46 particles with the Coulomb repulsion 1/r in a periodic 2D cell

46 identical classical particles lie in a periodic cell of area 46, which is a 1 : 2 rectangle. They and their images interact by v(r) = 1/r, in a uniform neutralizing background. Enclose e₀, the least value of the energy per particle e.

Bounds, including those on the frustration, are rounded outwards (lower ones down, upper ones up) after allowing for numerical error, which can move even a round value. Gaps come from the printed bounds.

The edges are 4.796, 9.592, and the wave exp(2πik·x) with indices (n₁ n₂) has k² = q/92, where q = 4n₁² + n₂². Take Ewald's split v = s + w with s = erfc(√π r)/r, and let a hat denote the Fourier transform. Then e = b + ½ Σ s(r) + ½ Σ m ŵ(k). The first sum is over a particle's partners and images, averaged over particles, and the second over k ≠ 0, with m = |Σ exp(2πik·x)|²/2116. The constant is b = [−ŝ(0) − w(0)]/2 = −2. Both sums are nonnegative, so e₀ ≥ −2.0001.

A Bravais lattice fits if its reciprocal basis has integer indices with determinant ±46. The best found are:
basis | q | first three r (partners) | ½ Σ s | ½ Σ m ŵ | e, at most
(4 −6) (1 10) | 100, 104 | 1.043 (2), 1.063 (2), 1.123 (2) | 0.020194 | 0.020194 | −1.95961
(4 −5) (2 9) | 89, 97 | 0.984 (2), 1.027 (2), 1.319 (2) | 0.024522 | 0.024522 | −1.95095
(1 9) (5 −1) | 85, 101 | 0.961 (2), 1.048 (2), 1.335 (2) | 0.0256 | 0.0256 | −1.9488
(3 −7) (4 6) | 85, 100 | 0.961 (2), 1.043 (2), 1.371 (2) | 0.02582 | 0.02582 | −1.9483
None of 304 numerical descents beats the first.

Following Delsarte and Yudin, move a function g(x) = Σ g_k cos(2πk·x)/46 from the first sum to the second. Both stay nonnegative if g lies below s summed over images and g_k ≥ −ŵ(k), and the bound rises by [g₀ − g(0)]/2. Linear programs find g, and Taylor bounds on boxes prove the inequality. Gaps are relative to the 0.0404 between b and the upper bound. Unused waves have g_k = 0, so their ½ Σ m ŵ is dropped, which is listed for the best trial on the same scale. The relaxed (dual) optimum can give an unused wave an impossible m ≤ −0.002, and the first with k² < 5.5 is named.
q up to | waves | lower bound | gap | dropped | violated | seconds
29 | 46 | −1.9971 | 93% | 50% | m(2 4) = −0.84 | 0.2
61 | 92 | −1.9844 | 61% | 50% | m(0 8) = −0.13 | 0.5
101 | 162 | −1.9807 | 52% | 29% | m(4 8) = −0.038 | 0.8
205 | 326 | −1.96072 | 2.7% | under 0.1% | m(4 12) = −0.17 | 0.7
305 | 482 | −1.96023 | 1.5% | under 0.1% | m(7 11) = −0.048 | 3.0
461 | 722 | −1.96021 | 1.5% | under 0.1% | m(9 12) = −0.051 | 5.4
So −1.96021 ≤ e₀ ≤ −1.95961.

Some waves of the best certificate, with m averaged over those related by symmetry (uncertified; 0 means zero within the solvers' tolerance):
indices | number | q | k | ŵ | ŵ + g_k | m, relaxed | m, trial
(0 1) | 2 | 1 | 0.104 | 7.61 | 7.65 | 0 | 0
(0 2) | 2 | 4 | 0.209 | 2.88 | 2.91 | 0 | 0
(1 0) | 2 | 4 | 0.209 | 2.88 | 2.91 | 0 | 0
(1 9) | 4 | 85 | 0.961 | 0.0166 | 0.0025 | 0 | 0
(3 7) | 4 | 85 | 0.961 | 0.0166 | 0.0026 | 0 | 0
(4 5) | 4 | 89 | 0.984 | 0.0139 | 0.0011 | 0 | 0
(2 9) | 4 | 97 | 1.027 | 0.00979 | 0 | 0.020 | 0
(0 10) | 2 | 100 | 1.043 | 0.00860 | 0 | 0.0027 | 0
(3 8) | 4 | 100 | 1.043 | 0.00860 | 0 | 0.16 | 0
(4 6) | 4 | 100 | 1.043 | 0.00860 | 0 | 0.11 | 0.50
(5 0) | 2 | 100 | 1.043 | 0.00860 | 0 | 0.033 | 0
(5 1) | 4 | 101 | 1.048 | 0.00824 | 0 | 0.0070 | 0
(1 10) | 4 | 104 | 1.063 | 0.00724 | 0 | 0.36 | 0.50
(5 2) | 4 | 104 | 1.063 | 0.00724 | 0 | 0.13 | 0
(5 3) | 4 | 109 | 1.088 | 0.00585 | 0 | 0.32 | 0
(4 7) | 4 | 113 | 1.108 | 0.00493 | 0 | 0.27 | 0
(2 10) | 4 | 116 | 1.123 | 0.00435 | 0 | 0.11 | 0
(5 4) | 4 | 116 | 1.123 | 0.00435 | 3.7×10⁻⁵ | 0 | 0.50
(3 9) | 4 | 117 | 1.128 | 0.00417 | 0 | 0.0021 | 0
(0 11) | 2 | 121 | 1.147 | 0.00353 | 0.00034 | 0 | 0
Over all waves, and from unrounded values, the trial's ½ Σ (ŵ + g_k) m is 12% of the gap, with 6% from (5 4), and its pairs' s − g is the rest.

The infinite triangular crystal has e = −1.960516. This cell provably frustrates it, by between 0.00030 and 0.00091 per particle.